Cutting 1-phenylbutadiene into fragments: lower bounds in the Hubbard model

The molecule is C₁₀H₁₀, with the SMILES C=CC=Cc1ccccc1. Its 10 carbons, numbered in that order, have one π orbital each, and the 10 bonds are 1–2–…–10 and 5–10. The Hamiltonian is H = −t Σ hᵢⱼ + U Σ nᵢ↑nᵢ↓, where hᵢⱼ = Σσ (c†ᵢσ cⱼσ + h.c.) hops along a bond. Here t = 1 and U = 6, so energies are in units of t.

We bound E₀, the lowest energy of this finite lattice model with 10 π electrons, using interacting pieces of at most six atoms.

Bounds are rounded outwards (lower ones down, upper ones up). Gaps and percentages come from the printed numbers.

From above, the best determinant found, which breaks spin symmetry with |n↑ − n↓| up to 0.94, gives −3.235 and a Lanczos vector of spin 0 over 63,504 determinants gives E₀ ≤ −4.303, with a hopping energy of −7.96. For a lower bound, put xᵢ = nᵢ − 1 and qᵢ = xᵢ²/2. Since Σxᵢ = 0, the on-site terms equal 6Σqᵢ. If H is cut into pieces, E₀ is at least the sum of their lowest eigenvalues, each taken over all electron numbers N and spins S (Anderson's bound).

Start with the connected triples. Each term is shared equally among those of the 11 pieces that contain it. Like pieces share a row.

piece | how many | N, S | energy ≥
−h₁₂ − (1/2)h₂₃ + 6q₁ + 3q₂ + 2q₃ | 1 | 3, 1/2 | −0.87648
−(1/2)(h₂₃ + h₃₄) + 3q₂ + 2q₃ + (3/2)q₄ | 1 | 3, 1/2 | −0.60469
−(1/2)h₃₄ − (1/3)h₄₅ + 2q₃ + (3/2)q₄ + q₅ | 3 | 3, 1/2 | −0.56564
−(1/3)(h₄₅ + h₅₆) + (3/2)(q₄ + q₆) + q₅ | 3 | 3, 1/2 | −0.42692
−(1/2)(h₆₇ + h₇₈) + (3/2)q₆ + 2(q₇ + q₈) | 2 | 3, 1/2 | −0.64999
−(1/2)(h₇₈ + h₈₉) + 2(q₇ + q₈ + q₉) | 1 | 3, 1/2 | −0.61804

So E₀ ≥ −0.87648 − 0.60469 − 3×0.56564 − 3×0.42692 − 2×0.64999 − 0.61804 = −6.37687. The pieces' ground states disagree: ⟨h₄₅⟩ is 0.83 in {3, 4, 5} but 1.07 in {4, 5, 10} (the symmetry-averaged trial state has 0.54), and ⟨q₃⟩ is 0.025 in {1, 2, 3} but 0.099 in {2, 3, 4} (the trial state has 0.058). Moving a little of a term to the piece where it contributes the higher energy raises the sum.

The next table tunes the shares, then adds a free-electron piece that spans the whole graph (its minimum is −Σ|one-electron levels|), and then lets overlapping pieces trade terms Sᵢ·Sⱼ, xᵢxⱼ and longer hops that cancel in the sum. A piece that lies inside a larger one is dropped. A linking piece is a bond that those rings miss, with its neighbours if that makes at most six.

pieces | how many | atoms in each | equal | tuned | free piece | trades | gap/hopping energy | seconds
bonds | 10 | 2 | −10.086 | −10.001 | −9.009 | −9.009 | 59% | 0.7
stars (an atom and its neighbours) | 9 | 3–4 | −6.129 | −5.169 | −5.169 | −5.083 | 9.8% | 1.6
connected triples | 11 | 3 | −6.377 | −5.477 | −5.477 | −5.441 | 14% | 1.8
hexagons with linking pieces | 4 | 4–6 | −5.312 | −4.571 | −4.571 | −4.508 | 2.6% | 9.6
connected sets of four | 13 | 4 | −6.201 | −4.873 | −4.873 | −4.752 | 5.6% | 5.9
bonds with all their neighbours | 9 | 4–5 | −5.913 | −4.783 | −4.783 | −4.695 | 4.9% | 5.7

For the hexagons with linking pieces, the three steps remove 73%, 0% and 6% of the equal shares' gap.

Here is a whole certificate on the hexagons with linking pieces, with the shares from the column “trades” rounded. One piece is left with no terms. A piece's slack is its mean in the trial state less its bound.

piece | copies | N, S | energy ≥ | slack
−h₁₂ − 0.99h₂₃ − 0.71h₃₄ + 6q₁ + 5.94q₂ + 5.34q₃ − 0.05q₄ − 0.21x₂x₃ − 0.51x₂x₄ − 1.57x₃x₄ + 0.07S₂·S₃ + 0.28S₂·S₄ − 0.17S₃·S₄ | 1 | 4, 0 | −1.171 | 0.025
−0.01h₂₃ − 0.07h₃₄ − 0.16h₄₅ + 0.06q₂ + 0.44q₃ + 1.78q₄ + 0.02q₅ + 0.21x₂x₃ + 0.51x₂x₄ + 0.71x₃x₄ − 0.11x₃x₅ − 0.05x₄x₅ − 0.07S₂·S₃ − 0.28S₂·S₄ + 0.03S₃·S₄ + 0.02S₃·S₅ − 0.08S₄·S₅ | 1 | 4, 1 | −0.124 | 0.019
−0.22h₃₄ − 0.84h₄₅ − 0.52(h₅₆ + h₅,₁₀) + 0.22q₃ + 4.27q₄ + 6.08q₅ + 0.45(q₆ + q₁₀) + 0.86x₃x₄ + 0.11x₃x₅ + 0.05x₄x₅ + 0.25(x₅x₆ + x₅x₁₀) − 0.55x₆x₁₀ + 0.14S₃·S₄ − 0.02S₃·S₅ + 0.08S₄·S₅ + 0.3(S₅·S₆ + S₅·S₁₀) + 0.45S₆·S₁₀ | 1 | 5, 1/2 | −1.131 | 0.121
−0.48(h₅₆ + h₅,₁₀) − (h₆₇ + h₇₈ + h₈₉ + h₉,₁₀) − 0.1q₅ + 5.55(q₆ + q₁₀) + 6(q₇ + q₈ + q₉) − 0.25(x₅x₆ + x₅x₁₀) + 0.55x₆x₁₀ − 0.3(S₅·S₆ + S₅·S₁₀) − 0.45S₆·S₁₀ | 1 | 6, 0 | −2.087 | 0.045

So E₀ ≥ −1.171 − 0.124 − 1.131 − 2.087 = −4.513. The slacks add up to 0.210, which is this certificate's gap, and 58% of that lies in the piece on {3, 4, 5, 6, 10}. The best entry in the table of all the cuts gives −4.508 ≤ E₀ ≤ −4.303.